Density-matrix bounds for isocyanoallene (C₄H₃N) as it twists about C1–C3, (6e, 6o)

The model geometry is Cs, with these bond lengths in Å: C1–C2 1.29; C2–C3 1.30; C3–N 1.36; C4–N 1.17; C1–H1, C1–H2 1.08; C3–H3 1.09. Angles: C1–C2–C3 180°, C3–N–C4 180°, N–C3–C2 123°, H3–C3–C2 123°, H1–C1–C2 122°. Dihedrals: N–C3–C1–H1 −90°, H3–C3–C1–H1 90°. From there the two halves turn rigidly about C1–C3, until the dihedral H1–C1–C3–N is θ = 0°, 20°, 40°, 55°, 70°, 80° and 90°. At each point H is the Coulomb Hamiltonian of 6 electrons in the 6 natural orbitals of a singlet CASSCF/6-31G solution, with 14 inner orbitals kept full. This finite model is defined by its integrals in double precision, and its lower bounds say nothing about the continuum.

Orbitals at 90° (main atomic weights):
1: σ(C1–C2); C2 2p 28%, C1 2s 24%, C1 2p 23%
2: σ(C1–H1); C1 2p 51%, H1 1s 34%
3: π(C1–C2); C1 2p 51%, C2 2p 48%
4: π*(C1–C2); C1 2p 49%, C2 2p 48%
5: σ*(C1–H1); H1 1s 45%, C1 2s 31%
6: σ*(C1–C2); C1 2p 39%, C2 2s 30%

E(θ) is H's lowest singlet eigenvalue, in millihartree (mEh) from −207.472 hartree. The correlation energy will mean its depth below the restricted Hartree–Fock solution of H that is reached from Φ, the closed-shell determinant of these orbitals with most weight in that state. How do the lower bounds hold up along this path, and do MP2 or coupled cluster fall below them?

Energy bounds are rounded outwards (lower ones down, upper ones up), and MP2, CCSD and CCSD(T) energies towards E. The bounds' gaps, and the percentages that follow, come from the printed numbers.

⟨H⟩ is linear in the one- and two-electron density matrices (the moments), so its minimum under conditions that every state obeys is a lower bound, here certified in interval arithmetic. The minimizing moments are called the optimum. With annihilators a, occupations n = a†a and their total N, ⟨B†B⟩ ≥ 0 for any linear combination B of monomials aa (D), a†a† (Q) or a†a (G). For aaa (T1) or a†aa (T2), the three-electron terms cancel in ⟨B†B + BB†⟩ ≥ 0. The moments are spin-invariant, and obey the sum rules ⟨X(N − 6)⟩ = ⟨XS_z⟩ = 0 for X = 1 or a†a.

Full CI gives the trial state Ψ, which is numerically exact, so the gaps below are the lower bounds' own slack.
θ | natural occupations | weight of Φ | correlation energy | E ≤
0° | 1.98 1.98 1.84 0.16 0.02 0.02 | 0.90 | 83.5 | 44.254
20° | 1.98 1.98 1.90 0.10 0.02 0.02 | 0.93 | 79.5 | −1.447
40° | 1.98 1.98 1.92 0.08 0.02 0.02 | 0.94 | 77.3 | −37.323
55° | 1.98 1.98 1.92 0.08 0.02 0.02 | 0.94 | 76.3 | −56.797
70° | 1.98 1.98 1.93 0.07 0.02 0.02 | 0.95 | 75.6 | −69.535
80° | 1.98 1.98 1.93 0.07 0.02 0.02 | 0.95 | 75.4 | −74.193
90° | 1.98 1.98 1.93 0.07 0.02 0.02 | 0.95 | 75.3 | −75.749

Lower bounds, with each gap as a share of the correlation energy:
θ | DQ | DQG | DQG+T1 | DQG+T1+T2
0° | −118.8 (195%) | 38.32 (7.1%) | 43.211 (1.2%) | 44.151 (0.12%)
20° | −176.7 (220%) | −6.78 (6.7%) | −2.446 (1.3%) | −1.561 (0.14%)
40° | −218.1 (234%) | −42.40 (6.6%) | −38.304 (1.3%) | −37.441 (0.15%)
55° | −239.8 (240%) | −61.76 (6.5%) | −57.768 (1.3%) | −56.917 (0.16%)
70° | −253.8 (244%) | −74.43 (6.5%) | −70.499 (1.3%) | −69.656 (0.16%)
80° | −258.9 (245%) | −79.06 (6.5%) | −75.154 (1.3%) | −74.314 (0.16%)
90° | −260.6 (245%) | −80.61 (6.5%) | −76.710 (1.3%) | −75.870 (0.16%)
mean seconds | 0.08 | 0.2 | 0.4 | 1.9

Next is the DQG optimum, uncertified. An eigenvalue is the least value of a condition's mean square over B with coefficients of norm 1 (– if above −10⁻⁵).
θ | DQG gap | largest difference from Ψ's occupations | T1 eigenvalue | T2 eigenvalue | gap closed by T1
0° | 5.934 | 0.013 | −0.0039 | −0.0061 | 82%
20° | 5.333 | 0.0090 | −0.0035 | −0.0055 | 81%
40° | 5.077 | 0.0075 | −0.0034 | −0.0052 | 81%
55° | 4.963 | 0.0069 | −0.0033 | −0.0051 | 80%
70° | 4.895 | 0.0065 | −0.0033 | −0.0051 | 80%
80° | 4.867 | 0.0064 | −0.0033 | −0.0051 | 80%
90° | 4.861 | 0.0063 | −0.0033 | −0.0051 | 80%

At 0°, where the DQG gap is largest in mEh, Ψ has the leading weights |222000⟩ 0.904, |220200⟩ 0.072, |121101⟩ 0.0053 (digits are occupations of that point's natural orbitals, in order). The DQG optimum violates T2, for example on orbitals 1 [σ(C1–C2)], 2 [σ(C1–H1)], 4 [π*(C1–C2)] and 5 [σ*(C1–H1)]. Take B₁ = a†₂↓a₅↑a₄↑, B₂ = a†₄↓a₅↑a₁↑ and B₃ = a†₄↓a₅↑a₂↑ (braces are anticommutators).
rounded mean of | Ψ | DQG
{B₁†, B₁} = (1−n₂↓)n₄↑n₅↑ + n₂↓(1−n₄↑)(1−n₅↑) = n₂↓ − n₂↓n₄↑ − n₂↓n₅↑ + n₄↑n₅↑ | 0.9096 | 0.9064
{B₂†, B₂} = n₁↑(1−n₄↓)n₅↑ + (1−n₁↑)n₄↓(1−n₅↑) | 0.0084 | 0.0075
{B₃†, B₃} = n₂↑(1−n₄↓)n₅↑ + (1−n₂↑)n₄↓(1−n₅↑) | 0.0023 | 0.0011
{B₁†, B₂} = −[n₅↑ + (1−n₅↑)]a†₄↑a†₄↓a₂↓a₁↑ = −a†₄↑a†₄↓a₂↓a₁↑ | 0.0003 | −0.0065
{B₁†, B₃} = −[n₅↑ + (1−n₅↑)]a†₄↑a†₄↓a₂↓a₂↑ = −a†₄↑a†₄↓a₂↓a₂↑ | 0.0189 | 0.0290
{B₂†, B₃} = [(1−n₄↓)n₅↑ − n₄↓(1−n₅↑)]a†₁↑a₂↑ = −(n₄↓ − n₅↑)a†₁↑a₂↑ | 0.0029 | 0.0028
For B = B₁ + 7B₂ − 19B₃, the last column gives ⟨B†B + BB†⟩ = 0.9064 + 49×0.0075 + 361×0.0011 − 14×0.0065 − 38×0.0290 − 266×0.0028 = −0.2668, against 0.6661 in Ψ. Alone, this 3×3 block gives E ≥ 38.35, closing 0.5% of the gap.

That optimum also violates T1, for example on orbitals 2 [σ(C1–H1)], 3 [π(C1–C2)] and 4 [π*(C1–C2)]. Take B₁ = a₃↑a₂↓a₂↑ and B₂ = a₄↓a₄↑a₃↑.
rounded mean of | Ψ | DQG
{B₁†, B₁} = n₂↑n₂↓n₃↑ + (1−n₂↑)(1−n₂↓)(1−n₃↑) = 1 − n₂↑ − n₂↓ − n₃↑ + n₂↑n₂↓ + n₂↑n₃↑ + n₂↓n₃↑ | 0.9104 | 0.9080
{B₂†, B₂} = n₃↑n₄↑n₄↓ + (1−n₃↑)(1−n₄↑)(1−n₄↓) | 0.0010 | 0.0003
{B₁†, B₂} = [n₃↑ + (1−n₃↑)]a†₂↑a†₂↓a₄↓a₄↑ = a†₂↑a†₂↓a₄↓a₄↑ | −0.0189 | −0.0290
In the last column the cross term's size exceeds the Cauchy–Schwarz limit √(0.9080×0.0003) = 0.0165. For B = B₁ + 21B₂, ⟨B†B + BB†⟩ = 0.9080 + 441×0.0003 − 42×0.0290 = −0.1777, against 0.5576 in Ψ. Alone, this 2×2 block gives E ≥ 38.34, closing 0.3% of the gap.

At 90°, Ψ has the leading weights |222000⟩ 0.947, |220200⟩ 0.030, |121101⟩ 0.0041. The DQG optimum violates T1, for example on orbitals 2 [σ(C1–H1)], 5 [σ*(C1–H1)] and 6 [σ*(C1–C2)]. Take B₁ = a₆↓a₆↑a₂↑ and B₂ = a₆↑a₅↓a₂↑.
rounded mean of | Ψ | DQG
{B₁†, B₁} = n₂↑n₆↑n₆↓ + (1−n₂↑)(1−n₆↑)(1−n₆↓) = 1 − n₂↑ − n₆↑ − n₆↓ + n₂↑n₆↑ + n₂↑n₆↓ + n₆↑n₆↓ | 0.0061 | 0.0047
{B₂†, B₂} = n₂↑n₅↓n₆↑ + (1−n₂↑)(1−n₅↓)(1−n₆↑) | 0.0015 | 0.0006
{B₁†, B₂} = −[n₂↑n₆↑ − (1−n₂↑)(1−n₆↑)]a†₆↓a₅↓ = (1 − n₂↑ − n₆↑)a†₆↓a₅↓ | −0.0027 | −0.0029
In the last column the cross term's size exceeds the Cauchy–Schwarz limit √(0.0047×0.0006) = 0.0017. For B = B₁ + 2B₂, ⟨B†B + BB†⟩ = 0.0047 + 4×0.0006 − 4×0.0029 = −0.0045, against 0.0013 in Ψ. Alone, this 2×2 block gives E ≥ −80.55, closing 1.2% of the gap.

That optimum also violates T2, for example on orbitals 4 [π*(C1–C2)], 5 [σ*(C1–H1)] and 6 [σ*(C1–C2)]. Take B₁ = a†₅↓a₆↑a₄↑ and B₂ = a†₅↓a₅↑a₄↑.
rounded mean of | Ψ | DQG
{B₁†, B₁} = n₄↑(1−n₅↓)n₆↑ + (1−n₄↑)n₅↓(1−n₆↑) = n₅↓ − n₄↑n₅↓ + n₄↑n₆↑ − n₅↓n₆↑ | 0.0071 | 0.0037
{B₂†, B₂} = n₄↑n₅↑(1−n₅↓) + (1−n₄↑)(1−n₅↑)n₅↓ | 0.0018 | 0.0002
{B₁†, B₂} = [n₄↑(1−n₅↓) − (1−n₄↑)n₅↓]a†₆↑a₅↑ = (n₄↑ − n₅↓)a†₆↑a₅↑ | 0.0020 | 0.0024
In the last column the cross term's size exceeds the Cauchy–Schwarz limit √(0.0037×0.0002) = 0.0009. For B = B₁ − 2B₂, ⟨B†B + BB†⟩ = 0.0037 + 4×0.0002 − 4×0.0024 = −0.0051, against 0.0063 in Ψ. Alone, this 2×2 block gives E ≥ −80.59, closing 0.4% of the gap.

MP2, CCSD (iterated from the CISD amplitudes) and CCSD(T) are floating-point values for the same H, on the restricted Hartree–Fock solution that Φ relaxes to.
θ | HOMO–LUMO gap (hartree) | MP2 | CCSD | CCSD(T)
0° | 0.49 | 71.9 | 44.64 | 44.48
20° | 0.58 | 20.7 | −1.15 | −1.24
40° | 0.63 | −17.3 | −37.04 | −37.124
55° | 0.66 | −37.7 | −56.52 | −56.605
70° | 0.67 | −51.0 | −69.26 | −69.347
80° | 0.68 | −55.8 | −73.92 | −74.006
90° | 0.68 | −57.5 | −75.48 | −75.563
All the values shown lie above the upper bounds, and so above E.

One point's lower bound and another's upper bound enclose E(0°) − E(90°), which the trial energies put at 120.003.
conditions | at least | at most | width over that
DQG | 38.32 − (−75.749) = 114.069 | 44.254 − (−80.61) = 124.864 | 9.0%
DQG+T1 | 43.211 − (−75.749) = 118.96 | 44.254 − (−76.710) = 120.964 | 1.7%
DQG+T1+T2 | 44.151 − (−75.749) = 119.9 | 44.254 − (−75.870) = 120.124 | 0.19%
DQG+T1 proves that 90° is the lowest of these points in this orbital space, whereas DQG cannot rule out 80°.